Bound states of a waveguide dead end with one lead

← A · · ·
· B C D E
F G · · ·
H I · · ·

The lettered columns are 4, 4, 3, 3 and 5 wide, and the rows, from the top, 3, 4, 3 and 5 high. The arrow continues its row or column to infinity. With hard walls, bound the eigenvalues λₙ of −∇² below the continuum.

Bounds are rounded outwards (lower ones down, upper ones up). Gaps and binding energies come from the printed numbers.

The lead is 3 wide, so the continuum's edge is π²/9 = 1.096623. Hersch's method gives each shared border its own number p, and adds p∫ψ² over that border to the energy on one side and −p∫ψ² on the other, which changes nothing in total. Each piece then separates into intervals with these Robin coefficients at their ends (∞ at walls), and λ₁ is at least the lowest piece's level. The table gives each interval's two coefficients and its ground state, with rounded constants and coordinates measured within the piece, and adds up the exact levels, each rounded down.

piece | x ends: ground state | y ends: ground state | level ≥
A | (0.91, ∞): sin(0.633(4−x)) | (−0.45, ∞): sinh(0.354(3−y)) | 0.401 − 0.126 = 0.275
B | (∞, 0.58): sin(0.587x) | (−0.28, 0.45): sinh(0.263(4−y) + 0.67) | 0.345 − 0.069 = 0.276
C | (−0.58, 0.58): exp(−0.58x) | (∞, ∞): sin(πy/4) | −0.337 + 0.616 = 0.279
D | (−0.58, 0.58): exp(−0.58x) | (∞, ∞): sin(πy/4) | −0.337 + 0.616 = 0.279
E | (−0.58, ∞): sinh(0.576(5−x)) | (∞, ∞): sin(πy/4) | −0.333 + 0.616 = 0.283
F | (∞, −0.16): sin(0.251x) | (−0.08, ∞): sin(0.467(3−y)) | 0.062 + 0.218 = 0.280
G | (0.16, ∞): sin(0.474(4−x)) | (−0.05, 0.28): cos(0.225y + 0.22) | 0.224 + 0.050 = 0.274
H | (∞, −0.01): sin(0.386x) | (∞, 0.08): sin(0.358y) | 0.149 + 0.128 = 0.277
I | (0.01, ∞): sin(0.399(4−x)) | (∞, 0.05): sin(0.343y) | 0.159 + 0.117 = 0.276

The lead at A, with p = −0.91, has π²/9 − 0.91² ≥ 0.268. So λ₁ ≥ 0.268.

Cutting off a lead 1.5 widths down with a Robin wall of coefficient κ leaves a tail that costs at least its threshold minus κ². So λₙ is at least the smaller of that and the cut region's n-th level, which finite elements bound by Lehmann–Goerisch. The same functions, with tails that decay at the rate κ, give upper bounds. Binding is the edge minus the upper bound.

n | κ | lower | upper | binding/edge | gap/binding
1 | 0.897 | 0.291832 | 0.291833 | 73.4% | 0.00012%
2 | 0.7757 | 0.494662 | 0.494668 | 54.9% | 0.0010%
3 | 0.6436 | 0.682293 | 0.682297 | 37.8% | 0.00097%
4 | 0.6164 | 0.716584 | 0.716595 | 34.7% | 0.0029%
5 | 0.5717 | 0.769673 | 0.769675 | 29.8% | 0.00061%
6 | 0.4688 | 0.876793 | 0.876803 | 20.0% | 0.0045%
7 | 0.3552 | 0.970416 | 0.970423 | 11.5% | 0.0055%

Neumann cuts at the arrows' tails leave level 8 at or above 1.138, so exactly seven levels lie below the edge. The maps give the trial probabilities in percent (uncertified), with the sign of ψ, or ± where both signs matter.

n = 1, with under 1% in the lead:
 · <1  ·  ·  ·
 ·  2 <1 <1 <1
13 19  ·  ·  ·
32 34  ·  ·  ·

n = 2, with under 1% in the lead:
  ·  +8   ·   ·   ·
  · +58 +15  +2  <1
 <1  +9   ·   ·   ·
 −5  −3   ·   ·   ·

n = 3, with under 1% in the lead:
  ·  <1   ·   ·   ·
  ·  ±3 +13 +28 +20
 −2 −17   ·   ·   ·
+12  ±5   ·   ·   ·

n = 4, with 1% in the lead:
  · −10   ·   ·   ·
  · −11  ±2 +16 +18
 +3 +17   ·   ·   ·
−15  ±7   ·   ·   ·

n = 5, with under 1% in the lead:
  ·  <1   ·   ·   ·
  ·  <1  <1  <1  <1
−27  ±4   ·   ·   ·
−23 +46   ·   ·   ·

n = 6, with 4% in the lead:
  · +24   ·   ·   ·
  ·  ±9 −25  ±6 +31
 <1  <1   ·   ·   ·
 −1  <1   ·   ·   ·

n = 7, with 5% in the lead:
  · +18   ·   ·   ·
  · ±18  +7  +8 −15
 +4  ±7   ·   ·   ·
−13  ±5   ·   ·   ·